Squares of differential operators for a position-dependent mass

(a) On the line, with p = −i d/dx, let H = (1/2)px²p + p² + 6x². Enclose E₀, the infimum of ⟨H⟩.
(b) As in (a), with H = 2px²p + p² + 6x².

(a) H is real, so take ψ real. Products are reduced by parts: ∫fψψ′ = −½∫f′ψ².

The squares
  (1/2)‖xψ′‖² = ⟨(1/2)px²p⟩
  ‖ψ′ + (12/5)xψ‖² = ⟨p² + (144/25)x² − 12/5⟩
  (6/25)‖xψ‖² = ⟨(6/25)x²⟩
add up to ⟨H − 12/5⟩, so E₀ ≥ 12/5 = 2.4.

Mixing xψ′ into the squares does better:
  (1/2)‖xψ′ + (1/2)ψ‖² = ⟨(1/2)px²p − 1/8⟩
  ‖ψ′ + (12/5)xψ‖² = ⟨p² + (144/25)x² − 12/5⟩
  (6/25)‖xψ‖² = ⟨(6/25)x²⟩
These add up to ⟨H − 101/40⟩, so E₀ ≥ 101/40 = 2.525.

The state e^(−5x²/4) has ⟨px²p⟩ = 3/4, ⟨p²⟩ = 5/4 and ⟨x²⟩ = 1/5, so E₀ ≤ 3/8 + 5/4 + 6/5 = 113/40 = 2.825.

So 2.525 ≤ E₀ ≤ 2.825, a gap of 12% of the height above the least value of H's Weyl symbol (2.56). Numerically (uncertified) E₀ ≈ 2.8090. On the same scale the lower bounds 2.400 and 2.525 miss it by 16% and 11%, and the upper by 0.63%.

(b) The squares
  2‖xψ′‖² = ⟨2px²p⟩
  ‖ψ′ + (12/5)xψ‖² = ⟨p² + (144/25)x² − 12/5⟩
  (6/25)‖xψ‖² = ⟨(6/25)x²⟩
add up to ⟨H − 12/5⟩, so E₀ ≥ 12/5 = 2.4.

Mixing xψ′ into the squares does better:
  2‖xψ′ + (1/2)ψ‖² = ⟨2px²p − 1/2⟩
  ‖ψ′ + (12/5)xψ‖² = ⟨p² + (144/25)x² − 12/5⟩
  (6/25)‖xψ‖² = ⟨(6/25)x²⟩
These add up to ⟨H − 29/10⟩, so E₀ ≥ 29/10 = 2.9.

The state e^(−3x²/2) has ⟨px²p⟩ = 3/4, ⟨p²⟩ = 3/2 and ⟨x²⟩ = 1/6, so E₀ ≤ 3/2 + 3/2 + 1 = 4.

So 2.90 ≤ E₀ ≤ 4.00, a gap of 40% of the height above the least value of H's Weyl symbol (2.78). Numerically (uncertified) E₀ ≈ 3.780. On the same scale the lower bounds 2.40 and 2.90 miss it by 50% and 32%, and the upper by 7.9%.